Weighted cluster bounds for the extended Hubbard model of poly(2,6-pyridinylene)

An infinite chain of C5H3N units is modelled by one π orbital on each of the sites A, C, D, E, F (carbon); B (imine nitrogen). Each cell's bonds, with the far end's cell offset in brackets, are of four types:
  α: A–B, B–C, with t = 2.4
  β: A–F, C–D, with t = 2.4
  γ: D–E, E–F, with t = 2.4
  δ: C–A(1), with t = 2.2
Coordination numbers are 3 for A and C, and 2 for B, D, E and F.

  H = Σ_bonds [−t T_ij + V q_i q_j] + Σ_sites [(U/2) q_i² + ε q_i],

with T_ij = Σ_σ (c†_iσ c_jσ + h.c.) and q_i = n_i − 1. Here V = 2 and U = 6; ε = 0 on A, C, D, E and F; ε = −1.2 on B. Energies are in eV. There is n = 1 electron per site, and e is the ground-state energy per site. How well do clusters of 2 to 8 sites bound e from below?

Bounds are rounded outwards (lower ones down, upper ones up), and levels are rounded down unless marked “about”. Unless stated otherwise, gaps and percentages come from the printed numbers.

Single bonds. Sharing each site's terms equally among its bonds writes H − μ Σ q_i, with μ = −2, as a sum of two-site operators h.
  α, 2 per cell (1 = A, 2 = B): h = −2.4 T_12 + 2 q_1 q_2 + q_1² + 1.5 q_2² + (2/3) q_1 + 0.4 q_2. With N = 0 to 4 electrons the lowest levels are 103/30, −1.7138, −4.5632, −0.6196 and 167/30.
  β, 2 per cell (1 = A, 2 = F): h = −2.4 T_12 + 2 q_1 q_2 + q_1² + 1.5 q_2² + (2/3) q_1 + q_2. The levels are 17/6, −1.9848, −4.5670, −0.3526 and 37/6.
  γ, 2 per cell (1 = D, 2 = E): h = −2.4 T_12 + 2 q_1 q_2 + 1.5(q_1² + q_2²) + (q_1 + q_2). The levels are 3, −1.9, 0.5 − 0.1√2329 ≥ −4.3260, 0.1 and 7.
  δ, 1 per cell (1 = C, 2 = A): h = −2.2 T_12 + 2 q_1 q_2 + (q_1² + q_2²) + (2/3)(q_1 + q_2). The levels are 8/3, −28/15, −4.4, −8/15 and 16/3.
A cell has ⟨Σ q_i⟩ = 0, so e ≥ [2 × (−4.5632) + 2 × (−4.567) + 2 × (−4.326) − 4.4]/6 ≥ −5.2188.

Upper bounds come from trial states. Uncorrelated sites, filled at random so as to minimize just the on-site terms, have energy 0. A Hartree–Fock state with no appreciable local spins and about equal densities on equivalent sites gives e ≤ −2.2750. Matrix-product states of bond dimension 16, 40 and 100 give e ≤ −2.3615, −2.4088 and −2.4122. A gap is the distance from a lower bound to −2.4122, relative to the energy 2.4122 gained over the uncorrelated sites.

Anderson's clusters. Averaging a ground state over the lattice's symmetries keeps its energy and gives equivalent terms equal means. The equivalent sites are A ~ C and D ~ F. So if a cluster operator h has the same total coefficient, for each type of term, as one cell of H − μ Σ q_i, then 6e = ⟨h⟩, which is at least the lowest level λ of h over all sectors of particle number and Sᶻ. Each bound has its own best μ, and a cluster's means refer to a mixture of the lowest states of h with the right density. Several clusters (I, II, …) may share h, and then their λ add. In equal sharing, each of them counts once for every symmetric copy that it has per cell. The table gives the lower bound on e when each total is shared equally, and when the shares are optimized. Sites are named by position, so B1 is site B of cell 1.
row | sites | shape | bonds | largest sector | equal weights | optimized | gap | seconds
(a) | A0 B0 F0; D0 E0 F0; C0 D0 A1 | path; path; path | 1α 1β; 2γ; 1β 1δ | 9 | −3.4707 | −3.3365 | 38% | 0.2
(b) | A0 E0 F0; B0 C0 A1; D0 E0 F0 | path; path; path | 1β 1γ; 1α 1δ; 2γ | 9 | −3.6959 | −3.3238 | 38% | 0.3
(c) | B0 C0 D0 A1; A0 D0 E0 F0; A0 B0 C0 D0 | star; path; path | 1α 1β 1δ; 1β 2γ; 2α 1β | 36 | −3.1579 | −2.7104 | 12% | 1
(d) | B0 C0 D0 E0 A1; A0 B0 D0 E0 F0; A0 B0 C0 D0 E0 | tree; path; path | 1α 1β 1γ 1δ; 1α 1β 2γ; 2α 1β 1γ | 100 | −3.0130 | −2.6374 | 9.3% | 2
(e) | B0 C0 D0 E0 A1; A0 C0 D0 E0 F0; A0 B0 C0 D0 A1 | tree; path; tree | 1α 1β 1γ 1δ; 2β 2γ; 2α 1β 1δ | 100 | −3.0514 | −2.6034 | 7.9% | 3
(f) | B0 C0 D0 E0 F0 A1; A0 B0 C0 D0 E0 F0 | tree; 6-ring | 1α 1β 2γ 1δ; 2α 2β 2γ | 400 | −2.7599 | −2.5290 | 4.8% | 2
(g) | A0 B0 C0 D0 E0 F0 A1 | 6-ring, one dangling site | 2α 2β 2γ 1δ | 1225 | −2.6200 | −2.4752 | 2.6% | 2
(h) | C0 A1 B1 C1 D1 E1 F1 A2 | 6-ring, two dangling sites | 2α 2β 2γ 2δ | 4900 | −2.5915 | −2.4253 | 0.54% | 11
Optimized, (f) with 6 sites beats every equal-weight row.

Number the sites as listed, from 1. Row (a) has bonds α 12, β 13 in I, γ 12 23 in II and β 12, δ 13 in III. Its optimized weights, at μ = −0.53, round to
  h on I = −4.8 T_12 − 3.21 T_13 + 3.23 q_1² + 3 q_2² − 0.18 q_3² + 4 q_1 q_2 + 1.09 q_1 q_3 − 0.67 q_2 + 0.08 q_1 + 0.2 q_3.
  h on II = −4.8(T_12 + T_23)/2 + 4.81(q_1² + q_3²)/2 + 3 q_2² + 4(q_1 q_2 + q_2 q_3)/2 + 0.89(q_1 + q_3)/2 + 0.53 q_2.
  h on III = −1.59 T_12 − 2.2 T_13 + 3.3 q_1² − 0.53 q_3² + 1.37 q_2² + 2.91 q_1 q_2 + 2 q_1 q_3 + 0.66 q_1 + 0.32 q_3 − 0.03 q_2.
With 0, 1, 2, … electrons the lowest levels are about 11.53, −1.69, −10.264, −10.286, −10.291, −2.08, 10.75 on I; 10.39, 1.56, −3.96, −4.875, −3.08, 3.39, 13.23 on II; 8.10, −0.66, −4.857, −4.857, −4.862, 0.09, 10.00 on III. The proved minima give e ≥ [−10.2906 − 4.8749 − 4.8617]/6 ≥ −3.3379. A separate certificate, not shown, has less rounded coefficients, and its own minima over all particle numbers give −3.3365.

Row (b) has bonds β 13, γ 23 in I, α 12, δ 23 in II and γ 12 23 in III. Its optimized weights, at μ = −0.26, round to
  h on I = −4.8 T_13 − 4.76 T_23 − 0.12 q_1² + 6 q_3² + 2.92 q_2² + 4 q_1 q_3 + 3.96 q_2 q_3 + 0.55 q_1 + 0.52 q_3 + 0.26 q_2.
  h on II = −4.8 T_12 − 2.2 T_23 + 6.06 q_2² + 0.06 q_3² + 3 q_1² + 4 q_1 q_2 + 2 q_2 q_3 − 0.94 q_1 − 0.22 q_2 + 0.19 q_3.
  h on III = −0.04(T_12 + T_23)/2 + 0.08 q_2² + 0.04(q_1 q_2 + q_2 q_3)/2.
The levels are about 15.43, −1.80, −11.687, −11.691, −10.87, −0.11, 18.09 on I; 16.09, 0.46, −8.218, −8.218, −8.214, −0.70, 14.15 on II; 0.12, −0.007, −0.035, −0.034, −0.035, −0.007, 0.12 on III. The proved minima give e ≥ [−11.6909 − 8.2179 − 0.0352]/6 = −3.3240. A separate certificate with less rounded coefficients gives −3.3238.

Row (g) has bonds α 12 23, β 16 34, γ 45 56, δ 37. In its certificate, at μ = −0.09, h is the sum over rows of the coefficient times the average of the operators.
operators | equal share | mean at equal shares (uncertified) | optimized coefficient, rounded
T_ij on α bonds, total −4.8:
  T_12 | 1/2 | 1.35 | −0.81
  T_23 | 1/2 | 1.07 | −3.99
T_ij on β bonds, total −4.8:
  T_16 | 1/2 | 1.25 | −0.44
  T_34 | 1/2 | 1.08 | −4.36
T_ij on γ bonds, total −4.8:
  T_45 | 1/2 | 1.33 | −2.82
  T_56 | 1/2 | 1.23 | −1.98
q_i² on A and C, total 6:
  q_1² | 1/3 | 0.43 | 0.45
  q_3² | 1/3 | 0.46 | 5.53
  q_7² | 1/3 | 0.22 | 0.02
q_i² on D and F, total 6:
  q_4² | 1/2 | 0.38 | 4.75
  q_6² | 1/2 | 0.39 | 1.25
q_i q_j on α bonds, total 4:
  q_1 q_2 | 1/2 | −0.23 | 1.39
  q_2 q_3 | 1/2 | −0.17 | 2.61
q_i q_j on β bonds, total 4:
  q_1 q_6 | 1/2 | −0.20 | 0.62
  q_3 q_4 | 1/2 | −0.16 | 3.38
q_i q_j on γ bonds, total 4:
  q_4 q_5 | 1/2 | −0.21 | 2.94
  q_5 q_6 | 1/2 | −0.19 | 1.06
q_i on A and C, total 0.18:
  q_1 | 1/3 | −0.02 | −0.38
  q_3 | 1/3 | −0.01 | 0.39
  q_7 | 1/3 | 0.003 | 0.17
q_i on D and F, total 0.18:
  q_4 | 1/2 | −0.02 | 0.25
  q_6 | 1/2 | −0.02 | −0.07
The terms that leave no choice add −2.2 T_37 + 3 q_2² + 3 q_5² + 2 q_3 q_7 − 1.11 q_2 + 0.09 q_5.
The levels are about 32.66, 14.66, 1.68, −5.60, −10.87, −13.30, −14.849, −14.851, −14.854, −13.84, −11.86, −7.06, −0.18, 12.89, 31.34. The proved minimum gives e ≥ −14.8544/6 ≥ −2.4758. A separate certificate with less rounded coefficients gives −2.4752. Equal weights let ⟨T_12⟩ exceed ⟨T_23⟩ by 0.28, and the optimum brings both to about 1.27.

Reweighting (g) gains 0.1448, or 70% of its gap at equal weights. By the unrounded bounds of separate runs, reweighting only q_i² gives 38% of that gain, only T_ij gives 26%, only q_i q_j gives 6% and only q_i gives under 1%. Reweighting all but q_i² gives 27%, all but T_ij gives 61%, all but q_i q_j gives 95% and all but q_i gives 97%.

The gap 0.0630 of (g) splits among the terms of H by the difference of their uncertified means:
term | coefficient per site | mean in the bound | in the best trial state | part of the gap
T_ij on α bonds | −0.8 | 1.2677 | 1.2231 | 0.036
T_ij on β bonds | −0.8 | 1.1270 | 1.2105 | −0.067
T_ij on γ bonds | −0.8 | 1.2767 | 1.2838 | −0.006
T_ij on δ bonds | −11/30 | 0.8333 | 0.6051 | 0.084
q_i² on A and C | 1 | 0.4207 | 0.4184 | −0.002
q_i² on D and F | 1 | 0.3826 | 0.3956 | 0.013
q_i q_j on α bonds | 2/3 | −0.2039 | −0.1924 | 0.008
q_i q_j on β bonds | 2/3 | −0.1669 | −0.1843 | −0.012
q_i q_j on γ bonds | 2/3 | −0.1932 | −0.1974 | −0.003
q_i q_j on δ bonds | 1/3 | −0.1177 | −0.0788 | 0.013
Three smaller terms, not listed, make up −0.001.

Result: −2.4253 ≤ e ≤ −2.4122 eV, a gap of 0.54%. The lower bound comes from row (h), by a separate certificate that is not shown. The best mean-field energy found, −2.2750, is too high by 0.1372 to 0.1503.